LiB⁷⁺ at a bond length of 0.5: from a local energy fitted at a few configurations to a proof

An electron moves around two fixed nuclei on the z axis: A, of charge 5, at z = −0.25, and B, of charge 3, at z = 0.25. The boron nucleus is A, not B. The electron's distances are a from A and b from B. E is the ground-state energy. In atomic units, without the constant Coulomb energy between A and B,
  H = −∇²/2 + V, with V = −5/a − 3/b.
A large variational calculation gives E ≈ −18.9173 (computed), and the continuum starts at 0. The task is to prove a lower bound without a basis set.

The configurations are |a − b| ≤ 0.5 ≤ a + b. Let c = (a² + b² − 0.25)/(2ab), the cosine of the angle between the directions to A and B. The lowest state is unique and has no nodes, so it is a function of a and b. With Δ = ∇²,
  |∇a|² = 1, |∇b|² = 1, ∇a·∇b = c, Δa = 2/a, Δb = 2/b.

The local energy of φ = exp(−S) is
  W = Hφ/φ = V + ΔS/2 − |∇S|²/2.
For any state ψ of this form, integration by parts gives ⟨ψ|H − W|ψ⟩ = ∫|∇ψ − ψ∇φ/φ|²/2 ≥ 0, so E ≥ inf W (Barta's inequality). Here S must be finite inside the region. It may have cusps, but no kink across a surface, which would add a delta function to W. It is easy to choose the coefficients that maximize the lowest W on a sample of configurations, but that proves nothing, since the optimum tends to push W down wherever it is not sampled. So minimize W numerically to find a counterexample, a simple configuration where W is lower, add it to the sample, and optimize again. The coefficients are rounded one at a time, optimizing the rest again. Rounding can lower W a little. The final bound is a round number just below inf W, and its gap to E comes from the printed numbers. Where W can diverge, the constraint is that its leading coefficient is not negative. Limits are for ε → 0⁺.

Take S = αa + βb + γ ln(1.5 + a − b) + δ ln(0.8 + a − b) + η ln(0.6 + a − b), for which
  ∂S/∂a = α + γ/(1.5 + a − b) + η/(0.6 + a − b) + δ/(0.8 + a − b),
  ∂S/∂b = β − γ/(1.5 + a − b) − η/(0.6 + a − b) − δ/(0.8 + a − b),
  ΔS = 2α/a + 2β/b + 2γ/(a(1.5 + a − b)) − 2γ/(b(1.5 + a − b)) − 2γ/(1.5 + a − b)² + 2γc/(1.5 + a − b)² + 2η/(a(0.6 + a − b)) − 2η/(b(0.6 + a − b)) − 2η/(0.6 + a − b)² + 2ηc/(0.6 + a − b)² + 2δ/(a(0.8 + a − b)) − 2δ/(b(0.8 + a − b)) − 2δ/(0.8 + a − b)² + 2δc/(0.8 + a − b)².
The last three terms of S were picked by scanning about 35 simple ones, with constants sized from the variational wave function. That scan already optimized S over all configurations, and proved E ≥ −19.76 with
  S = −2.93a + 8.7b + 15.32 ln(1.5 + a − b) − 3 ln(0.8 + a − b) + 0.3 ln(0.6 + a − b).
Here the coefficients are found again from a sample, and the known optimum's gap to E sets how finely to round, and when to stop.

Begin with a sample of typical configurations, drawn at random from the variational wave function and moved to the nearest points of a coarse grid:
  a = 0.6, b = 0.3 (on the side of B): W ≈ −18.333 + 1.6667α + 3.3333β − 1.0631γ − 1.8825δ − 2.4005η − (0.70711α + 0.39284β + 0.17459γ + 0.2857δ + 0.34919η)² − (0.58794β − 0.32664γ − 0.5345δ − 0.65327η)²
  a = 0.4, b = 0.3 (on the side of B): W ≈ −22.5 + 2.5α + 3.3333β − 0.91146γ − 2.1605δ − 3.2313η − (0.70711α + 0.44194γ + 0.78567δ + 1.0102η)² − (0.70711β − 0.44194γ − 0.78567δ − 1.0102η)²
  a = 0.25, b = 0.65 (on the side of A): W ≈ −24.62 + 4α + 1.538β + 2.009γ + 4.423δ + 5.385η − (0.7071α + 0.5113β + 0.178γ + 0.4895δ + 0.9791η)² − (0.4884β − 0.444γ − 1.221δ − 2.442η)²
  a = 0.15, b = 0.55 (on the side of A): W ≈ −38.788 + 6.6667α + 1.8182β + 3.9569γ + 8.7121δ + 10.606η − (0.70711α + 0.32141β + 0.35063γ + 0.96424δ + 1.9285η)² − (0.62984β − 0.57258γ − 1.5746δ − 3.1492η)²
  a = 0.22, b = 0.68 (on the side of A): W ≈ −27.1 + 4.55α + 1.47β + 2.84γ + 7.93δ + 15.4η − (0.707α + 0.616β + 0.0873γ + 0.267δ + 0.648η)² − (0.347β − 0.333γ − 1.02δ − 2.48η)²
  a = 0.06, b = 0.52 (on the side of A): W ≈ −89.1026 + 16.6667α + 1.92308β + 13.6076γ + 38.0401δ + 73.9142η − (0.707107α + 0.271964β + 0.418406γ + 1.27983δ + 3.10816η)² − (0.652714β − 0.62761γ − 1.91975δ − 4.66224η)²
  a = 0.6, b = 0.7 (on the side of A): W ≈ −12.62 + 1.667α + 1.429β + 0.0243γ − 0.243δ − 0.6667η − (0.7071α + 0.5051β + 0.1443γ + 0.2886δ + 0.4041η)² − (0.4949β − 0.3535γ − 0.707δ − 0.9897η)²
The last was added because the fit to the others gave huge coefficients.

Round 1. The best coefficients for the sample are about η = −11, δ = 60, γ = −147, β = −39.27 and α = 41.47, and the lowest W in it is then −12.73. That is above the computed E, so W must be lower somewhere else.
A counterexample is a = ε, b = 0.5 + ε (at A), where
  εW → α + γ + 10δ/3 + 10η − 5.
With these coefficients that is −21, so W → −∞. Add it to the sample.

Round 2. The best coefficients for the sample are about η = −0.74, δ = 3.4, γ = 0.52, β = 4.89 and α = 0.55, and the lowest W in it is then −18.43. That is above the computed E, so W must be lower somewhere else.
A counterexample is a = 0.5 + ε, b = ε (at B), where
  εW → β − γ/2 − 10δ/13 − 10η/11 − 3.
With these coefficients that is −0.31, so W → −∞. Add it to the sample.

Round 3. The best coefficients for the sample are about η = −0.65, δ = 2.6, γ = 3.7, β = 6.29 and α = −0.86, and the lowest W in it is then −18.44. That is above the computed E, so W must be lower somewhere else.
A counterexample is a = 0.1, b = 0.4 (between A and B, on the side of A), where
  W ≈ −57.5 + 10α + 2.5β + 4.861γ + 7δ + 2.778η − (0.7071α − 0.7071β + 1.179γ + 2.828δ + 4.714η)².
With these coefficients that is −28.9. Add it to the sample.

Round 4. The best coefficients for the sample are about η = 0.15, δ = −2.7, γ = 15.8, β = 8.97 and α = −3.3, and the lowest W in it is then −18.87. That is above the computed E, so W must be lower somewhere else.
A counterexample is a = 0.2, b = 0.4 (on the side of A), where
  W ≈ −32.5 + 5α + 2.5β + 1.146γ + 0.5208δ − 1.953η − (0.7071α − 0.221β + 0.7139γ + 1.547δ + 2.32η)² − (0.6717β − 0.5167γ − 1.119δ − 1.679η)².
With these coefficients that is −20.39. Add it to the sample.

Round 5. The best coefficients for the sample are about η = 0.11, δ = −1.8, γ = 11.81, β = 7.621 and α = −1.88, and the lowest W in it is then −19.53.
A counterexample is a = 0.51, b = 0.01 (on the axis, on the side of B), where
  W ≈ −309.8 + 1.9608α + 100β − 49.02γ − 75.415δ − 89.127η − (0.70711α + 0.70711β)².
With these coefficients that is −20.85. Add it to the sample.

Round 6. The best coefficients for the sample are about η = 0.11, δ = −1.9, γ = 12.3, β = 7.81 and α = −2.04, and the lowest W in it is then −19.55.
A counterexample is a = 0.6, b = 0.1 (on the axis, on the side of B), where
  W = −α²/2 − αβ − β²/2 + 5α/3 + 10β − 25γ/6 − 250δ/39 − 250η/33 − 115/3.
With these coefficients that is −20.18. Add it to the sample.

Round 7. The best coefficients for the sample are about η = 0.14, δ = −2.1, γ = 13, β = 8.11 and α = −2.35, and the lowest W in it is then −19.59.
A counterexample is a = 0.11, b = 0.6 (on the side of A), where
  W ≈ −50.45 + 9.091α + 1.667β + 7.277γ + 23.17δ + 61.29η − (0.7071α + 0.6541β + 0.05251γ + 0.1711δ + 0.4821η)² − (0.2687β − 0.266γ − 0.8667δ − 2.443η)².
With these coefficients that is −20.08. Add it to the sample.

Round 8. The best coefficients for the sample are about η = 0.18, δ = −2.2, γ = 13.05, β = 8.09 and α = −2.33, and the lowest W in it is then −19.60.
A counterexample is a = 0.13, b = 0.6 (on the side of A), where
  W ≈ −43.462 + 7.6923α + 1.6667β + 5.6743γ + 16.547δ + 35.313η − (0.70711α + 0.5752β + 0.12806γ + 0.3997δ + 1.0146η)² − (0.41127β − 0.39929γ − 1.2463δ − 3.1636η)².
With these coefficients that is −19.82. Add it to the sample.

Round 9. The best coefficients for the sample are about η = 0.4, δ = −3.5, γ = 16.54, β = 9.03 and α = −3.27, and the lowest W in it is then −19.60.
A counterexample is a = 0.15, b = 0.6 (on the side of A), where
  W ≈ −38.333 + 6.6667α + 1.6667β + 4.5225γ + 12.132δ + 21.605η − (0.70711α + 0.52051β + 0.17771γ + 0.53314δ + 1.244η)² − (0.47861β − 0.45582γ − 1.3675δ − 3.1908η)².
With these coefficients that is −19.86. Add it to the sample.

Round 10. The best coefficients for the sample are about η = 0.16, δ = −2.1, γ = 12.9, β = 8.09 and α = −2.28, and the lowest W in it is then −19.63.
A counterexample is a = 0.2, b = 0.5 (on the side of A), where
  W ≈ −31 + 5α + 2β + 1.9444γ + 2.8δ + 1.1111η − (0.70711α + 0.14142β + 0.4714γ + 1.1314δ + 1.8856η)² − (0.69282β − 0.57735γ − 1.3856δ − 2.3094η)².
With these coefficients that is −19.85. Add it to the sample.

Round 11. The best coefficients for the sample are about η = 0.26, δ = −2.9, γ = 15.4, β = 8.83 and α = −3, and the lowest W in it is then −19.64.
A counterexample is a = 0.3, b = 0.5 (on the side of A), where
  W ≈ −22.667 + 3.3333α + 2β + 0.61144γ + 0.27778δ − 1.0417η − (0.70711α + 0.21213β + 0.38075γ + 0.82496δ + 1.2374η)² − (0.67454β − 0.51887γ − 1.1242δ − 1.6863η)².
With these coefficients that is −19.85. Add it to the sample.

Round 12. The best coefficients for the sample are about η = 0.25, δ = −2.7, γ = 14.54, β = 8.49 and α = −2.75, and the lowest W in it is then −19.68.
A counterexample is a = 0.23, b = 0.46 (on the side of A), where
  W ≈ −28.261 + 4.3478α + 2.1739β + 1.1342γ + 0.94693δ − 0.92861η − (0.70711α + 0.048455β + 0.51862γ + 1.1555δ + 1.7801η)² − (0.70544β − 0.55547γ − 1.2376δ − 1.9066η)².
With these coefficients that is −19.77. Add it to the sample.

Round 13. The best coefficients for the sample are about η = 0.38, δ = −3.6, γ = 17.13, β = 9.2 and α = −3.48, and the lowest W in it is then −19.70.
A counterexample is a = 0.1, b = 0.56 (on the side of A), where
  W ≈ −55.36 + 10α + 1.786β + 7.581γ + 21.19δ + 41.18η − (0.7071α + 0.4647β + 0.2331γ + 0.713δ + 1.732η)² − (0.533β − 0.5125γ − 1.568δ − 3.807η)².
With these coefficients that is −19.81. Add it to the sample.

Round 14. The best coefficients for the sample are about η = 0.34, δ = −3.4, γ = 16.66, β = 9.1 and α = −3.34, and the lowest W in it is then −19.71.
No configuration is much lower now. With S = −3.34a + 9.1b + 16.66 ln(1.5 + a − b) − 3.4 ln(0.8 + a − b) + 0.34 ln(0.6 + a − b), the inequality W ≥ −19.8, with its denominators cleared, was verified rigorously for all configurations by Bernstein subdivision. That proves E ≥ −19.8, which leaves a gap of 0.88 to the computed E. This bound is worse than the −19.76 that the scan had already proved. Without rounding, the lowest W in the sample could reach −19.70 (computed). So no coefficients can give more than about that, and the rest of the gap needs more terms.